Free energy of the ternary alloy on the Shastry–Sutherland lattice

The infinite Shastry–Sutherland lattice has sites A, B, C and D in each cell (x,y). The bonds are A–B, A–B(−1,0), A–C, A–C(0,−1), A–D(−1,−1), B–C, B–D, B–D(0,−1), C–D, C–D(−1,0) and their translates, where a bare letter means cell 0. Each site holds an atom a, b or c, at equal chemical potentials. aᵢ is 1 if site i holds a, [ab]ᵢⱼ is 1 if the two sites hold one a and one b, both are otherwise 0, and so on. The Boltzmann weight has a factor (3/5)^([ab]ᵢⱼ) · (1/2)^([ac]ᵢⱼ) · (3/2)^([bc]ᵢⱼ) for each bond. Z sums these weights on a box of N sites with free boundaries. Bound p = lim (ln Z)/N, which is −βf per site.

Bounds are rounded outwards (lower ones down, upper ones up). Gaps and percentages come from the printed numbers.

Give the states a, b, c independent probabilities (1/93, 46/93, 46/93) on every site. By Gibbs–Bogoliubov, p is at least any state's entropy plus its mean log weight, here 0.7451 + 0.0266 ln(3/5) + 0.0266 ln(1/2) + 1.2233 ln(3/2), so p ≥ 1.2090.

Order the sites by y, then x, then letter, and write the weight as a product of one factor W per site, which depends on that site and on a few earlier ones, its shield. Summing over the last site turns its W into a number R(shield), and so on backwards, so each site multiplies Z by between min R and max R. Moving a positive factor from some sites in one W to their translates in another leaves p unchanged, and can make R more even. Each site is numbered 0, and its shield 1, 2, … is the first k of its list, but always includes those before the semicolon, with which it interacts.
A: B(−1,0), C(0,−1), D(−1,−1); D(−1,0), D(0,−1), C(1,−1)
B: A, D(0,−1); D(−1,0), C(1,−1), D(1,−1), C(2,−1)
C: B, A, D(−1,0); D(1,−1), D(−2,0), C(1,−1)
D: C, B; D(1,−1), D(−1,0), C(1,−1), D(0,−1)

With nothing moved, only the sites that interact with site 0 matter.
A: W = (3/5)^([ab]₀₁ + [ab]₀₂ + [ab]₀₃) · (1/2)^([ac]₀₁ + [ac]₀₂ + [ac]₀₃) · (3/2)^([bc]₀₁ + [bc]₀₂ + [bc]₀₃). The 27 sums run from R(aac) = 0.500 + 0.540 + 0.250 = 1.290 to R(bbb) = 0.216 + 1 + 3.375 = 4.591.
B: W = (3/5)^([ab]₀₁ + [ab]₀₂) · (1/2)^([ac]₀₁ + [ac]₀₂) · (3/2)^([bc]₀₁ + [bc]₀₂), so R(aa) = 1 + 9/25 + 1/4 = 161/100, R(ab) = R(ba) = 2×3/5 + 3/4 = 39/20, R(ac) = R(ca) = 2×1/2 + 9/10 = 19/10, R(bb) = 9/25 + 1 + 9/4 = 361/100, R(bc) = R(cb) = 3/10 + 2×3/2 = 33/10, R(cc) = 1/4 + 9/4 + 1 = 7/2.
C: W = (3/5)^([ab]₀₁ + [ab]₀₂ + [ab]₀₃) · (1/2)^([ac]₀₁ + [ac]₀₂ + [ac]₀₃) · (3/2)^([bc]₀₁ + [bc]₀₂ + [bc]₀₃). The 27 sums run from R(aac) = 0.500 + 0.540 + 0.250 = 1.290 to R(bbb) = 0.216 + 1 + 3.375 = 4.591.
D: W = (3/5)^([ab]₀₁ + [ab]₀₂) · (1/2)^([ac]₀₁ + [ac]₀₂) · (3/2)^([bc]₀₁ + [bc]₀₂), so R(aa) = 1 + 9/25 + 1/4 = 161/100, R(ab) = R(ba) = 2×3/5 + 3/4 = 39/20, R(ac) = R(ca) = 2×1/2 + 9/10 = 19/10, R(bb) = 9/25 + 1 + 9/4 = 361/100, R(bc) = R(cb) = 3/10 + 2×3/2 = 33/10, R(cc) = 1/4 + 9/4 + 1 = 7/2.
Hence, rounding outwards, 1.290 × 161/100 × 1.290 × 161/100 ≤ e^(4p) ≤ 4.591 × 361/100 × 4.591 × 361/100, and 0.365 ≤ p ≤ 1.404.

At k = 2, move factors from 1 of A to 0 of B; 3 of A to 0 of D; 1 of B to 0 of A; 2 of B to 0 of D; 2 of C to 0 of A; 1 of C to 0 of B; 2 of D to 0 of B and 1 of D to 0 of C.
A: W = (3/5)^([ab]₀₁ + [ab]₀₂ + [ab]₀₃ + a₀) · (1/2)^([ac]₀₁ + [ac]₀₂ + [ac]₀₃ + a₀ − a₁ − a₃) · (3/2)^([bc]₀₁ + [bc]₀₂ + [bc]₀₃). The 27 sums run from R(bac) = 0.090 + 0.900 + 0.750 = 1.740 to R(bbb) = 0.065 + 1 + 3.375 = 4.440.
B: W = (3/5)^([ab]₀₁ + [ab]₀₂) · (1/2)^([ac]₀₁ + [ac]₀₂ + 3a₀ − a₁ − a₂) · (3/2)^([bc]₀₁ + [bc]₀₂), so R(aa) = 1/2 + 36/25 + 1 = 147/50, R(ab) = R(ba) = 3/20 + 6/5 + 3/2 = 57/20, R(ac) = R(ca) = 1/8 + 9/5 + 1 = 117/40, R(bb) = 9/200 + 1 + 9/4 = 659/200, R(bc) = R(cb) = 3/80 + 2×3/2 = 243/80, R(cc) = 1/32 + 9/4 + 1 = 105/32.
C: W = (3/5)^([ab]₀₁ + [ab]₀₂ + [ab]₀₃ − a₂) · (1/2)^([ac]₀₁ + [ac]₀₂ + [ac]₀₃ + a₀ − a₁) · (3/2)^([bc]₀₁ + [bc]₀₂ + [bc]₀₃). The 27 sums run from R(baa) = 0.500 + 0.600 + 0.625 = 1.725 to R(bbb) = 0.108 + 1 + 3.375 = 4.483.
D: W = (3/5)^([ab]₀₁ + [ab]₀₂) · (1/2)^([ac]₀₁ + [ac]₀₂ + 2a₀ − a₁ − a₂) · (3/2)^([bc]₀₁ + [bc]₀₂), so R(aa) = 2 + 36/25 = 86/25, R(ab) = R(ba) = 3/10 + 6/5 + 3/2 = 3, R(ac) = R(ca) = 1/4 + 9/5 + 1 = 61/20, R(bb) = 9/100 + 1 + 9/4 = 167/50, R(bc) = R(cb) = 3/40 + 2×3/2 = 123/40, R(cc) = 1/16 + 9/4 + 1 = 53/16.
Hence, rounding outwards, 1.740 × 57/20 × 1.725 × 3 ≤ e^(4p) ≤ 4.440 × 659/200 × 4.483 × 86/25, and 0.811 ≤ p ≤ 1.355.

Next, arbitrary moved factors are optimized for each side separately, the lower one by a local search. The upper bound is then the Markov entropy decomposition, which replaces the entropy per site by that of a site given its shield. Gaps are relative to Δ = p − 0.6550, the gain over uniformly random states, which is 0.598 at the midpoint of the best bounds.
k | shield states | p ≥ | p ≤ | gap/Δ | time
2 | 72 | 1.229 | 1.276 | 7.9% | 0.3 s
3 | 108 | 1.236 | 1.271 | 5.9% | 0.3 s
4 | 324 | 1.244 | 1.262 | 3.0% | 0.7 s
5 | 972 | 1.2505 | 1.2557 | 0.87% | 2 s
6 | 2,916 | 1.2524 | 1.2538 | 0.23% | 14 s

The Bethe approximation, 1.2598, lies 1.0% of Δ above the best upper bound. At k = 4, the upper bound is 1.404 with nothing moved, 1.338 with one-site factors and 1.262 with pairs, as with all factors.

The local distribution that attains the k = 6 upper bound has, uncertified, ⟨[ab]ᵢⱼ⟩ = 0.010, ⟨[ac]ᵢⱼ⟩ = 0.009 and ⟨[bc]ᵢⱼ⟩ = 0.572, against 0.011, 0.011 and 0.489 in the product state. With the weight (3/2)^([bc]ᵢⱼ) changed to w^([bc]ᵢⱼ), the bounds on p are these.
w | product state ≥ | k = 4 ≥ | k = 4 ≤
8/7 | 0.878 | 0.8845 | 0.8878
5/4 | 0.986 | 0.9991 | 1.0053
4/3 | 1.065 | 1.0842 | 1.0935
3/2 | 1.209 | 1.244 | 1.262
5/3 | 1.338 | 1.392 | 1.418
2 | 1.564 | 1.656 | 1.701
3 | 2.239 | 2.277 | 2.374